Replacing the long-range repulsion in a C₁₀H₁₀ non-Kekulé diradical with one square by a short-range lower bound

The molecule is C₁₀H₁₀, with the SMILES [CH2]C=C1C=CC1=CC([CH2])=C. Its 10 carbons, numbered in that order, have one π orbital each, and the 10 bonds are 1–2–…–9, 3–6 and 8–10. The Hamiltonian is H = −t Σ hᵢⱼ + U Σ nᵢ↑nᵢ↓ + Σ Vᵢⱼ(nᵢ − 1)(nⱼ − 1), where hᵢⱼ = Σσ (c†ᵢσ cⱼσ + h.c.) hops along a bond. Here t = 2.4 eV and U = 11.13 eV. The geometry is idealized as flat, with bonds of 1.4 Å, regular rings, radial bonds from the rings and 120° angles in the chains; 1–2–3–6, 3–6–7–8 and 6–7–8–10 are trans. The last sum has each pair of atoms once. At r Å apart, Vᵢⱼ is the Mataga–Nishimoto form U/(1 + Ur/14.4) rounded to 0.01 eV, which at the shortest distances gives 5.35 eV at 1.40 Å, 4.40 eV at 1.98 Å and 3.87 eV at 2.425 Å.

E₀ is the lowest energy of this finite Pariser–Parr–Pople model with 10 π electrons. How much of the repulsion can a short-range model keep, while staying below it as an operator?

Bounds are rounded outwards (lower ones down, upper ones up), and the uniform repulsion W is rounded down. Errors come from the printed numbers.

Up to one-body terms the repulsion is ½Σᵢⱼ Vᵢⱼnᵢnⱼ, with Vᵢᵢ = U. Some of its rows are:
atom 1: 11.13, 5.35, 3.87, 3.28, 2.59, 2.83, 2.38, 1.95, 1.83, 1.71
atom 2: 5.35, 11.13, 5.35, 3.71, 3.08, 3.71, 3.08, 2.38, 2.16, 2.04
atom 3: 3.87, 5.35, 11.13, 5.35, 4.40, 5.35, 3.71, 2.83, 2.64, 2.29
atom 4: 3.28, 3.71, 5.35, 11.13, 5.35, 4.40, 3.08, 2.59, 2.64, 2.09
atom 5: 2.59, 3.08, 4.40, 5.35, 11.13, 5.35, 3.71, 3.28, 3.53, 2.49
atom 6: 2.83, 3.71, 5.35, 4.40, 5.35, 11.13, 5.35, 3.87, 3.52, 2.88
atom 7: 2.38, 3.08, 3.71, 3.08, 3.71, 5.35, 11.13, 5.35, 3.87, 3.87
atom 8: 1.95, 2.38, 2.83, 2.59, 3.28, 3.87, 5.35, 11.13, 5.35, 5.35

Put xᵢ = nᵢ − 1, so that Σxᵢ = 0; all eigenvalues below are on such neutral vectors. If V − W is positive semidefinite on them, dropping ½x·(V − W)x can only lower the energy. This is Onsager's argument, and it leaves the repulsion W and a one-body potential. The simpler model's ground state, tried in the full H, also gives an upper bound. A uniform on-site W can be as large as V's least eigenvalue, 4.533 eV, whose charge pattern is (0.10, −0.28, 0.52, −0.32, 0.31, −0.54, 0.32, −0.21, 0.05, 0.04). With W = 4.53 eV, the dropped term's mean in H's numerical ground state is spread over V's eigenvectors as follows.

eigenvalue v | ⟨x²⟩ along it | ½(v − 4.53)⟨x²⟩
4.533 | 0.4956 | 0.001
4.894 | 0.4646 | 0.085
5.295 | 0.4281 | 0.164
5.819 | 0.3820 | 0.246
6.455 | 0.2855 | 0.275
7.209 | 0.1993 | 0.267
7.993 | 0.1846 | 0.320
10.704 | 0.0980 | 0.303
15.337 | 0.0428 | 0.231

A small semidefinite program then chooses, for each of three ranges, a W that is positive semidefinite on neutral vectors and makes that mean nearly least, and V − W ⪰ 0 is checked exactly after rounding. The table has each entry where some W isn't 0.

atom or pair | V | W on-site | W up to one bond | W up to two bonds
1 | 11.13 | 5.86 | 8.22 | 7.64
2 | 11.13 | 4.71 | 7.38 | 6.91
3 | 11.13 | 3.91 | 5.47 | 7.52
4 | 11.13 | 5.04 | 6.39 | 7.55
5 | 11.13 | 4.83 | 6.31 | 7.48
6 | 11.13 | 4.01 | 5.13 | 7.01
7 | 11.13 | 5.46 | 6.12 | 7.39
8 | 11.13 | 3.87 | 6.47 | 7.43
9 | 11.13 | 6.79 | 6.74 | 7.04
10 | 11.13 | 7.33 | 6.82 | 9.02
1–2 | 5.35 | 0 | 2.16 | 1.64
2–3 | 5.35 | 0 | 0.89 | 1.60
3–4 | 5.35 | 0 | 0.35 | 1.88
3–6 | 5.35 | 0 | 0.37 | 1.71
4–5 | 5.35 | 0 | 1.06 | 2.08
5–6 | 5.35 | 0 | 0.45 | 1.68
6–7 | 5.35 | 0 | 0.51 | 1.46
7–8 | 5.35 | 0 | 0.86 | 1.92
8–9 | 5.35 | 0 | 1.14 | 1.66
8–10 | 5.35 | 0 | 1.05 | 2.55
1–3 | 3.87 | 0 | 0 | 0.70
2–4 | 3.71 | 0 | 0 | −0.02
2–6 | 3.71 | 0 | 0 | 0.26
3–5 | 4.40 | 0 | 0 | 1.17
3–7 | 3.71 | 0 | 0 | 0.35
4–6 | 4.40 | 0 | 0 | 0.99
5–7 | 3.71 | 0 | 0 | 0.27
6–8 | 3.87 | 0 | 0 | 0.23
7–9 | 3.87 | 0 | 0 | 0.56
7–10 | 3.87 | 0 | 0 | 1.27
9–10 | 3.87 | 0 | 0 | 1.14

Each interacting model's energy is certified by Barta's inequality in Lieb's cone of spin-reflection-positive states, in about 0.2 s. The best determinant found, with Sᶻ = 1, gives −15.169 eV, which is 1.522 eV above the last row's upper bound. Errors are measured from that bound, as shares of this correlation energy.

W | largest eigenvalue of V − W | dropped term's mean in H's state | Σ⟨nᵢ↑nᵢ↓⟩ in the simpler model | E₀ ≥ | E₀ ≤ | lower bound's error
none (Hartree) | 15.34 | 7.735 | degenerate | −27.524 | – | 712%
uniform on-site | 10.81 | 1.892 | 1.54 | −18.848 | −16.371 | 142%
on-site | 10.08 | 1.335 | 1.45 | −18.203 | −16.480 | 99%
up to one bond | 6.96 | 0.587 | 1.37 | −17.320 | −16.645 | 41%
up to two bonds | 4.32 | 0.274 | 1.33 | −16.976 | −16.681 | 19%
all of V | 0.00 | 0.000 | 1.29 | −16.692 | −16.691 | –

Cutting V off in the fluctuations x, while keeping the one-body potential, isn't safe. Taking U alone or U and the bonds' Vᵢⱼ as W leaves least eigenvalues of −6.60 and −8.12 eV in V − W, and gives energies of about −11.588 and −16.633 eV, both above E₀.